Order of two Bloch levels at k = (1, 0) in a centred rectangular lattice with plane group c2mm

A particle in the infinite continuum has H = −∇² + V, with

V = −2.5 C₁ + 2 C₂
C₁ = cos x cos y
C₂ = cos 2x cos 2y

The coordinates are the phases bᵢ·r of the conventional cell's reciprocal basis, so ∇² = ∂x² + 2∂y², with energies in units of ħ²b₁²/2m. Reciprocal vectors G = (h, j) have integer entries with h + j even, and |G|² = h² + 2j².

At Bloch vector k = (1, 0), sector A is even under (x, y) → (−x, −y) and (x, −y). Sector B is odd under (−x, y) and (−x, −y). Bound their lowest levels, E_A and E_B, and Δ = E_B − E_A.

Bounds are rounded outwards (lower ones down, upper ones up). Percentages, and bounds on Δ for this V, come from the printed numbers.

Term by term V ≥ −(2.5×1 + 2×1) = −4.5, and subdividing the cell proves V ≥ v = −2.4.

Sector A has symmetrized waves of kinetic energy 1, 2, 6, …, of which six are needed.

function | kinetic energy t | mean square
f₁ = cos x | 1 | 1/2
f₂ = cos y | 2 | 1/2
f₃ = cos 2x cos y | 6 | 1/4
f₄ = cos x cos 2y | 9 | 1/4
f₅ = cos 3x cos 2y | 17 | 1/4
f₆ = cos 2x cos 3y | 22 | 1/4

C₁f₁ = (1/2) f₂ + (1/2) f₃
C₂f₁ = (1/2) f₄ + (1/2) f₅
Vf₁ = −1.25 f₂ − 1.25 f₃ + f₄ + f₅
C₁f₂ = (1/2) f₁ + (1/2) f₄
C₂f₂ = (1/2) f₃ + (1/2) f₆
Vf₂ = −1.25 f₁ + f₃ − 1.25 f₄ + f₆

So f₁ has energy θ = 1, and squared couplings (after normalization) w₂ = 1.25² = 1.5625, w₃ = 1.25²/2 = 0.78125, w₄ = 1²/2 = 0.5 and w₅ = 1²/2 = 0.5. Orthogonal to f₁ and f₂, H ≥ t + v ≥ 6 − 2.4 = 3.6. So E = 0.08 is a lower bound if the Schur complement of H − E on f₁ and f₂ is nonnegative. Each other function lowers that by at most the product of its couplings over t + v − E, which leaves 1/2 × [[a, b], [b, c]], with
a = 0.92 − 0.78125/3.52 − 0.5/6.52 − 0.5/14.52 ≥ 0.586
c = 1.92 − 0.5/3.52 − 0.78125/6.52 − 0.5/19.52 ≥ 1.632
|b| = |−1.25 + 0.625/3.52 + 0.625/6.52| ≤ 0.977
As a > 0 and ac ≥ b², E_A ≥ 0.08. From above, f₁ + u f₂ has energy (1 − 2.5 u + 2 u²)/(1 + u²), and u = 0.68 gives E_A ≤ 0.16.

Sector B starts at t = 1, 6, 9, …, of which seven are needed.

function | t | mean square
g₁ = sin x | 1 | 1/2
g₂ = sin 2x cos y | 6 | 1/4
g₃ = sin 3x | 9 | 1/2
g₄ = sin x cos 2y | 9 | 1/4
g₅ = sin 3x cos 2y | 17 | 1/4
g₆ = sin 4x cos y | 18 | 1/4
g₇ = sin 4x cos 3y | 34 | 1/4

C₁g₁ = (1/2) g₂
C₂g₁ = −(1/2) g₄ + (1/2) g₅
Vg₁ = −1.25 g₂ − g₄ + g₅
C₁g₂ = (1/4) g₁ + (1/4) g₃ + (1/4) g₄ + (1/4) g₅
C₂g₂ = (1/4) g₆ + (1/4) g₇
Vg₂ = −0.625 g₁ − 0.625 g₃ − 0.625 g₄ − 0.625 g₅ + 0.5 g₆ + 0.5 g₇

Here θ = 1, and w₂ = 1.25²/2 = 0.78125, w₄ = 1²/2 = 0.5 and w₅ = 1²/2 = 0.5. Keeping g₁ and g₂, with E = 0.708 below 9 − 2.4:
a = 0.292 − 0.5/5.892 − 0.5/13.892 ≥ 0.1711
c = 2.646 − 0.5859375/5.892 − 0.1953125/13.892 − 0.125/14.892 − 0.125/30.892 ≥ 2.52
|b| = |−0.625 − 0.3125/5.892 + 0.3125/13.892| ≤ 0.6556
As a > 0 and ac ≥ b², E_B ≥ 0.708. From above, g₁ + u g₂ has energy (1 − 1.25 u + 3 u²)/(1 + 0.5 u²), and u = 0.24 gives E_B ≤ 0.849.

So far 0.548 ≤ Δ ≤ 0.769, which already puts A lower. Now let P project on a sector's n functions of least kinetic energy, listed above or not. Ritz's upper bound ignores the rest. Schur's lower bound keeps the couplings to them, but lowers V to −2.4 among them. Aronszajn's lowers W = V + 2.4 ≥ 0 to WP(PWP)⁻¹PW, and also bounds the second level, which Temple's inequality needs.

sector | n | Ritz (upper) | Schur | Aronszajn | Temple | (upper − best lower)/splitting | time
A | 1 | 1.00 | −1.21 | −0.69 | −6.85 | 264% | 6 ms
A | 3 | 0.134 | 0.102 | 0.103 | −0.083 | 4.8% | 10 ms
A | 8 | 0.1132 | 0.1046 | 0.1049 | 0.0391 | 1.3% | 8 ms
A | 19 | 0.1055529 | 0.1055468 | 0.1055468 | 0.1054007 | 0.00095% | 6 ms
B | 1 | 1.00 | 0.61 | 0.66 | 0.42 | 53% | 3 ms
B | 4 | 0.769 | 0.743 | 0.743 | 0.697 | 4.1% | 3 ms
B | 10 | 0.74700 | 0.74653 | 0.74654 | 0.74410 | 0.072% | 3 ms
B | 24 | 0.74656132 | 0.74656127 | 0.74656127 | 0.74656057 | 7.8×10⁻⁶% | 4 ms

Hence 0.64100837 ≤ Δ ≤ 0.64101452, and A is lower. Among all the levels at this k (uncertified), E_A is band 1 and E_B is band 2.

First-order perturbation theory gives Δ = 0, missing the splitting. Second order gives 1 − 1.5625/1 − 0.78125/5 − 0.5/8 − 0.5/16 ≈ −0.8125 for A, which is provably too low, by about 143% of |Δ|. For B it gives 1 − 0.78125/5 − 0.5/8 − 0.5/16 ≈ 0.7500, which is provably too high, by about 0.54% of |Δ|.

With λV in place of V, the two unrounded second-order sums predict Δ ≈ 1.563 λ².

λ | predicted | certified Δ
−1 | 1.56 | [1.02, 1.03]
0.25 | 0.0977 | [0.0823, 0.0824]
0.5 | 0.391 | [0.257, 0.258]
1 | 1.56 | [0.641, 0.642]
2 | 6.25 | [1.21, 1.22]
4 | 25.0 | [1.65, 1.66]